Kerr modes with frequency doubling on a triangle

The a are boson annihilation operators, with no limit on the numbers n = a†a. Enclose the lowest eigenvalue E₀ of
  (a) H = −4a₁†a₁ − 2a₂†a₂ − 2a₃†a₃ + 3a₁†²a₁² + 2a₂†²a₂² + 2a₃†²a₃² − (8a₁ + 2a₂ + 2a₃ + a₂†²a₁ + a₃†²a₁ + 2a₃†²a₂ + h.c.)
  (b) H = a₁†²a₁² + a₂†²a₂² + a₃†²a₃² − (8a₁ + 8a₂ + 8a₃ + 2a₂†²a₁ + 2a₃†²a₁ + 2a₃†²a₂ + h.c.)
  (c) H = −2a₁†a₁ − 2a₂†a₂ − 4a₃†a₃ + 2a₁†²a₁² + 2a₂†²a₂² + 2a₃†²a₃² − (6a₁ + 6a₂ + 3a₂†²a₁ + 4a₃†²a₁ + 4a₃†²a₂ + h.c.)
  (d) H = 4a₁†a₁ + 4a₂†a₂ + 4a₃†a₃ + 3a₁†²a₁² + 3a₂†²a₂² + 3a₃†²a₃² − (6a₁ + 6a₂ + 6a₃ + 6a₂†²a₁ + 6a₃†²a₁ + 6a₃†²a₂ + h.c.)

Bounds are rounded outwards (lower ones down, upper ones up). Percentages come from the rounded numbers as printed.

(a) With |A|² = A†A, put each term that changes the n's into a square:
  (1/6)|3a₁ − 2a₂²|² = (3/2)a₁†a₁ + (2/3)a₂†²a₂² − (a₂†²a₁ + h.c.)
  (1/2)|2a₁ − a₃²|² = 2a₁†a₁ + (1/2)a₃†²a₃² − (a₃†²a₁ + h.c.)
  |2a₂ − a₃²|² = 4a₂†a₂ + a₃†²a₃² − (2a₃†²a₂ + h.c.)
  (8/15)|−5 + 3a₁|² = 40/3 + (24/5)a₁†a₁ − (8a₁ + h.c.)
  |−2 + a₂|² = 4 + a₂†a₂ − (2a₂ + h.c.)
  |−2 + a₃|² = 4 + a₃†a₃ − (2a₃ + h.c.)
Since a†²a² = n(n − 1), what is left is −64/3 and a function of each whole number n:
  3n₁(n₁ − 1) − (123/10)n₁ ≥ −189/10, at n₁ = 3
  (4/3)n₂(n₂ − 1) − 7n₂ ≥ −13, at n₂ = 3
  (1/2)n₃(n₃ − 1) − 3n₃ ≥ −6, at n₃ = 3
The squares are nonnegative, so adding all this gives E₀ ≥ −1777/30 ≥ −59.2334.

For an upper bound, take coherent states with α = (1.4, 1.6, 1.8), which replace each a and a† by its α. Then ⟨H⟩ = −4·1.96 − 2·2.56 − 2·3.24 + 3·3.8416 + 2·6.5536 + 2·10.4976 − 16·1.4 − 4·1.6 − 4·1.8 − 2·3.584 − 2·4.536 − 4·5.184 = −46.7888.

Hence −59.2334 ≤ E₀ ≤ −46.7888, a gap of 27% of the trial energy's depth below the vacuum (at 0).

(b) Take
  (1/2)|4a₁ − a₂²|² = 8a₁†a₁ + (1/2)a₂†²a₂² − (2a₂†²a₁ + h.c.)
  (1/3)|6a₁ − a₃²|² = 12a₁†a₁ + (1/3)a₃†²a₃² − (2a₃†²a₁ + h.c.)
  (1/2)|4a₂ − a₃²|² = 8a₂†a₂ + (1/2)a₃†²a₃² − (2a₃†²a₂ + h.c.)
  (4/7)|−7 + 2a₁|² = 28 + (16/7)a₁†a₁ − (8a₁ + h.c.)
  (8/3)|−3 + a₂|² = 24 + (8/3)a₂†a₂ − (8a₂ + h.c.)
  (8/3)|−3 + a₃|² = 24 + (8/3)a₃†a₃ − (8a₃ + h.c.)
What is left is −76 and
  n₁(n₁ − 1) − (156/7)n₁ ≥ −948/7, at n₁ = 12
  (1/2)n₂(n₂ − 1) − (32/3)n₂ ≥ −187/3, at n₂ = 11
  (1/6)n₃(n₃ − 1) − (8/3)n₃ ≥ −12, at n₃ = 8
So E₀ ≥ −6001/21 ≥ −285.7620.

For an upper bound, take coherent states with α = (3, 3.4, 3.8). Then ⟨H⟩ = 81 + 133.6336 + 208.5136 − 16·3 − 16·3.4 − 16·3.8 − 4·34.68 − 4·43.32 − 4·49.096 = −248.4368.

Hence −285.7620 ≤ E₀ ≤ −248.4368, a gap of 15% of the trial energy's depth below the vacuum (at 0).

(c) Take
  |3a₁ − a₂²|² = 9a₁†a₁ + a₂†²a₂² − (3a₂†²a₁ + h.c.)
  (2/3)|6a₁ − a₃²|² = 24a₁†a₁ + (2/3)a₃†²a₃² − (4a₃†²a₁ + h.c.)
  |4a₂ − a₃²|² = 16a₂†a₂ + a₃†²a₃² − (4a₃†²a₂ + h.c.)
  2|−3 + a₁|² = 18 + 2a₁†a₁ − (6a₁ + h.c.)
  2|−3 + a₂|² = 18 + 2a₂†a₂ − (6a₂ + h.c.)
What is left is −36 and
  2n₁(n₁ − 1) − 37n₁ ≥ −190, at n₁ = 10
  n₂(n₂ − 1) − 20n₂ ≥ −110, at n₂ = 10
  (1/3)n₃(n₃ − 1) − 4n₃ ≥ −14, at n₃ = 6
So E₀ ≥ −350.

For an upper bound, take coherent states with α = (2.8, 3, 3.6). Then ⟨H⟩ = −2·7.84 − 2·9 − 4·12.96 + 2·61.4656 + 2·81 + 2·167.9616 − 12·2.8 − 12·3 − 6·25.2 − 8·36.288 − 8·38.88 = −286.8096.

Hence −350 ≤ E₀ ≤ −286.8096, a gap of 22% of the trial energy's depth below the vacuum (at 0).

(d) Take
  2|3a₁ − a₂²|² = 18a₁†a₁ + 2a₂†²a₂² − (6a₂†²a₁ + h.c.)
  (3/2)|4a₁ − a₃²|² = 24a₁†a₁ + (3/2)a₃†²a₃² − (6a₃†²a₁ + h.c.)
  (3/2)|4a₂ − a₃²|² = 24a₂†a₂ + (3/2)a₃†²a₃² − (6a₃†²a₂ + h.c.)
  2|−3 + a₁|² = 18 + 2a₁†a₁ − (6a₁ + h.c.)
  2|−3 + a₂|² = 18 + 2a₂†a₂ − (6a₂ + h.c.)
  |−3 + 2a₃|² = 9 + 4a₃†a₃ − (6a₃ + h.c.)
What is left is −45 and
  3n₁(n₁ − 1) − 40n₁ ≥ −154, at n₁ = 7
  n₂(n₂ − 1) − 22n₂ ≥ −132, at n₂ = 11
  nothing on site 3
So E₀ ≥ −331.

For an upper bound, take coherent states with α = (2.6, 3, 3.2). Then ⟨H⟩ = 4·6.76 + 4·9 + 4·10.24 + 3·45.6976 + 3·81 + 3·104.8576 − 12·2.6 − 12·3 − 12·3.2 − 12·23.4 − 12·26.624 − 12·30.72 = −275.8624.

Hence −331 ≤ E₀ ≤ −275.8624, a gap of 20% of the trial energy's depth below the vacuum (at 0).